The monomer–dimer gas on the triakis triangular lattice with two types of bond

The infinite triakis triangular lattice has sites A, B and C in each cell (r₁,r₂). With a bare letter meaning cell 0, the bonds of type 1 are the translates of A–B, A–B(−1,0), A–B(0,−1), B–B(1,0), B–B(0,1), B–C, B–C(−1,0) and B–C(0,−1); those of type 2 are the translates of B–B(1,−1). Dimers cover bonds, no two sharing a site, with activity z on type 1 and 2z on type 2, where z = 1/4. Bound the pressure p = lim (ln Z)/N per site.

Bounds are rounded outwards (lower ones down, upper ones up), and the gaps between them come from the printed numbers.

By Heilmann–Lieb the matching polynomial's roots are real, with squares x ≤ 4×13 = 52, as a path continues along bonds of total weight at most 13. So p is the mean of g(x) = ½ ln(1 + (1/4)x), whose derivatives alternate in sign. By Godsil, ⟨xᵏ⟩ counts closed walks of length 2k on the tree of self-avoiding paths, each outward step weighted by its activity over z.

From A or C, the paths of 1, 2, … steps weigh 3, 39, 322, 2440, and the closed walks of 2, 4, … steps 3, 3² + 3×13 = 48, 3³ + 2×3×39 + 3×13² + 322 = 1090, then 28656 and 813372.
From B, the paths of 1, 2, … steps weigh 14, 112, 848, 6184, and the closed walks of 2, 4, … steps 14, 14² + 6×2 + 4×13 + 2×2×12 = 308, 14³ + 2×14×112 + 6×2² + 4×13² + 2×2×12² + 848 = 8004, then 225908 and 6694536.
With eight rings of 3 bonds per cell, of total weight 12, the mean first departs from that on the tree of all non-reversing paths at k = 3: 10256/3 − 6×12/3 = 10184/3.

For k = 0, 1, …, the moments mₖ = ⟨xᵏ⟩ begin 1, 20/3, 404/3, 10184/3, 283220/3, 2773760, 253189664/3, 2630737776. The means of (52 − x)xᵏ begin 136/3, 212, 3608, 82116, 6406160/3, 179516896/3.

A Gauss, Radau or Lobatto rule replaces the spectrum by a few weighted nodes with the same moments up to order K, fixing none, one or both ends of x's range as nodes. The others are the roots of a polynomial that is orthogonal under the weight which vanishes at those ends. The rule integrates a Hermite interpolant of g, whose remainder has one sign, so rules with a node at 0 give lower bounds and the others upper bounds.
K = 1: Lobatto gives (34/39) g(0) + (5/39) g(52), so p ≥ 0.169.
   Gauss gives g(20/3), so p ≤ 0.491.
K = 2: Radau gives (203/303) g(0) + (100/303) g(101/5), so p ≥ 0.297.
   Radau gives 0.9579 g(159/34) + (203/4827) g(52) ≈ 0.3709 + 0.0555, so p ≤ 0.427.
K = 3: Lobatto gives 0.6322 g(0) + 0.3561 g(902/53) + 0.01166 g(52) ≈ 0 + 0.295 + 0.015, so p ≥ 0.310.
   Gauss, from the roots of 203x² − 5618x + 10116, gives 0.8013 g(1.936) + 0.19874 g(25.739) ≈ 0.1582 + 0.1994, so p ≤ 0.358.
K = 4: Radau, from the roots of 843x² − 32293x + 223063, gives 0.5438 g(0) + 0.3305 g(9.042) + 0.1257 g(29.27) ≈ 0 + 0.195 + 0.133, so p ≥ 0.328.
   Radau, from the roots of 22241x² − 554568x + 823299, gives 0.7715 g(1.585) + 0.2247 g(23.35) + 0.003776 g(52) ≈ 0.129 + 0.216 + 0.005, so p ≤ 0.350.
K = 5: Lobatto, from the roots of 823299x² − 29330146x + 180269557, gives 0.5254 g(0) + 0.32873 g(7.8965) + 0.14489 g(27.729) + 0.001022 g(52) ≈ 0 + 0.17915 + 0.15003 + 0.00135, so p ≥ 0.3305.
   Gauss, from the roots of 1091703x³ − 50277806x² + 522936641x − 421467516, gives 0.68136 g(0.8788) + 0.22639 g(14.17) + 0.092252 g(31.01) ≈ 0.0677 + 0.1713 + 0.1001, so p ≤ 0.3391.

Gaps are relative to the last row's midpoint, p ≈ 0.335.
K | p ≥ | p ≤ | gap/p
6 | 0.3336 | 0.3378 | 1.3%
7 | 0.3340 | 0.3358 | 0.54%
8 | 0.33469 | 0.33554 | 0.25%
These rules and 8 exact moments took 0.6 s. The Mayer series begins 5/6 − 101/48 + 1273/144 − 70805/1536 ≈ −38.53, with growing terms. Over a range of z, K = 8 gives:
z | p ≥ | p ≤
1/16 | 0.139635 | 0.139639
1/8 | 0.223224 | 0.223300
1/4 | 0.33469 | 0.33554
1/2 | 0.4726 | 0.4779
1 | 0.632 | 0.653
5/2 | 0.866 | 0.942

The covered share of the sites is ρ = ⟨zx/(1 + zx)⟩. Its derivatives in x alternate too, and the rules without the top node are Padé approximants. These are the first few.
ρ ≤ 20z/(3 + 20z) = 0.6250
ρ ≥ 100z/(15 + 303z) ≥ 0.2754
ρ ≤ (4060z + 30348z²)/(609 + 16854z + 30348z²) ≤ 0.4334
ρ ≥ (16860z + 305288z²)/(2529 + 96879z + 669189z²) ≥ 0.3397
K = 8 gives 0.3613 ≤ ρ ≤ 0.3665. The Bethe approximation, which ignores rings, gives p ≈ 0.33541, and that is not excluded by the bounds.